The transverse-field Ising model on a polyhedron of 12 triangles and 1 quadrilateral, at Γ = 2

With Pauli matrices on 9 sites, H = C − Γ Σ Xᵢ and C = Σ J ZᵢZⱼ over 20 bonds:
J = 2 on 1–2, 2–4, 3–5, 4–5, 5–7, 5–9, 6–8, 6–9
J = 1 on 1–4, 2–3, 2–5, 3–4, 3–7, 5–6, 6–7, 7–9, 8–9
J = −1 on 1–3, 4–9, 7–8
Bound the lowest energy E₀.

Bounds are rounded outwards (lower ones down, upper ones up), and the values g(b) are rounded down before they are summed. Errors come from the printed bounds.

C is least, −14, in 6 configurations, such as {2,5,6} down, which frustrates 1–4, 2–5, 3–4, 3–7, 5–6, 7–9, 8–9. So −14 − 9×2 = −32 ≤ E₀ ≤ −18, the energy with every X = 1. Give each site half of its bonds' energy, of size at most ½Σ|J|. Xᵢ anticommutes with that, so E₀ ≥ −2×√(2² + 2²) − 4×√(2² + 3²) − 2×√(2² + 3.5²) − √(2² + 5²) ≥ −33.527. That ignores frustration. Sharing out only 0.35C, and bounding the rest by C's minimum, E₀ ≥ −0.65×14 − 2×√(2² + 0.7²) − 4×√(2² + 1.05²) − 2×√(2² + 1.225²) − √(2² + 1.75²) ≥ −29.722.

No off-diagonal element is positive, so E₀ ≥ min Hψ/ψ over configurations, for any ψ > 0 (Barta). Take ψ = r^(C/2) with r = 0.839. If flipping site i raises C by 2bᵢ, then Hψ/ψ = Σ g(bᵢ) with g(b) = −b/2 − 2×0.839ᵇ, which is at least −5.346 at b = 10, −4.492 at 8, −4.086 at 7, −3.698 at 6, −3.332 at 5, −2.992 at 4, −2.682 at 3, −2.408 at 2, −2.178 at 1, −2 at 0, −1.884 at −1, −1.842 at −2, −1.887 at −3, −2.037 at −4, −2.311 at −5, −2.735 at −6, −3.335 at −7, −4.146 at −8, −6.573 at −10. The worst configuration at each value of C:
C | configurations | down spins of the worst | Hψ/ψ
−14 | 6 | {2,5,6} | g(6) + 2g(4) + 2g(3) + 4g(2) ≥ −24.678
−10 | 26 | {1,5,6} | g(8) + g(4) + g(3) + 3g(2) + g(1) + g(0) + g(−2) ≥ −23.41
−8 | 28 | {1,3,4,6} | g(6) + 2g(4) + 2g(2) + g(1) + 2g(0) + g(−3) ≥ −22.563
−6 | 74 | {2,5} | g(8) + g(4) + g(3) + 2g(2) + g(0) + g(−1) + g(−2) + g(−4) ≥ −22.745
−4 | 64 | {4,7,8} | g(6) + g(5) + g(4) + 3g(0) + 2g(−2) + g(−3) ≥ −21.593
−2 | 50 | {2,6} | 2g(6) + 2g(2) + 2g(−1) + 2g(−2) + g(−6) ≥ −22.399
0 | 60 | {2,4,7} | 2g(4) + 2g(2) + g(1) + g(0) + 2g(−4) + g(−5) ≥ −21.363
2 | 46 | {1,3,8} | g(6) + g(4) + g(2) + g(0) + g(−1) + g(−2) + g(−3) + g(−4) + g(−6) ≥ −21.483
4 | 48 | {1,3,4} | 2g(4) + g(2) + g(1) + 3g(−2) + g(−6) + g(−7) ≥ −22.166
6 | 24 | {1,6} | g(6) + 2g(2) + g(−1) + 2g(−2) + g(−3) + g(−6) + g(−8) ≥ −22.85
8 | 36 | {2,4} | g(4) + g(2) + g(1) + g(0) + g(−2) + 2g(−4) + g(−6) + g(−7) ≥ −21.564
10 | 14 | {2} | g(6) + g(2) + g(−1) + 2g(−2) + g(−4) + g(−5) + g(−6) + g(−8) ≥ −22.903
12 | 16 | {1,4} | g(3) + g(2) + g(0) + g(−2) + 2g(−4) + 2g(−6) + g(−7) ≥ −21.811
14 | 10 | {1,8} | 2g(2) + 2g(−2) + 2g(−3) + 2g(−6) + g(−10) ≥ −24.317
16 | 4 | {1,2,4} | g(−1) + 3g(−2) + 3g(−4) + g(−6) + g(−7) ≥ −19.591
18 | 4 | {1} | g(2) + 2g(−2) + g(−3) + g(−4) + g(−5) + 2g(−6) + g(−10) ≥ −24.37
22 | 2 | {} | 2g(−2) + 2g(−4) + 2g(−5) + 2g(−6) + g(−10) ≥ −24.423
So Barta's bound is E₀ ≥ −24.678.

The eigenvector certifies −22.07797 ≤ E₀ ≤ −22.07796. It has mean X ≈ 0.81, and weight ≈ 0.18 on the 6 minima of C. Optimized Barta and Rayleigh bounds, with sizes counted after symmetry, and errors from that upper end relative to the 4.07796 that it gains below −18:
  log ψ ∝ C (1 parameter): −24.648 (63%) and −21.896 (4.5%)
  a weight per bond (11 parameters): −22.757 (17%) and −22.047 (0.76%)
  + ZᵢZⱼ at distance 2 (18 parameters): −22.469 (9.6%) and −22.0721 (0.14%)
  + all ZᵢZⱼ (20 parameters): −22.444 (9.0%) and −22.0729 (0.12%)
  + any function of each bᵢ (40 parameters, 0.1 s): −22.167 (2.2%) and −22.0770 (0.024%)
Minimizing ⟨H⟩ subject only to ⟨O†O⟩ ≥ 0 needs no enumeration. It gives −22.487 (10%; 65 moments) with O spanned by 1 and single Paulis, −22.487 (10%; 186 moments) with bond ZZ too and −22.0829 (0.12%; 1374 moments, 1 s) with all bond strings.

The two simple lower bounds at other fields, each retuned, with wC shared out among the sites and the rest bounded by C's minimum:
Γ | w | anticommutation ≥ | r | Barta ≥ | E₀ ≤
0.25 | 0.05 | −15.97 | 0.65 | −14.67 | −14.10
1 | 0.2 | −21.88 | 0.77 | −18.20 | −16.01
3 | 0.55 | −37.59 | 0.8762 | −32.15 | −29.91
10 | 1 | −94.53 | 0.9541 | −91.92 | −91.01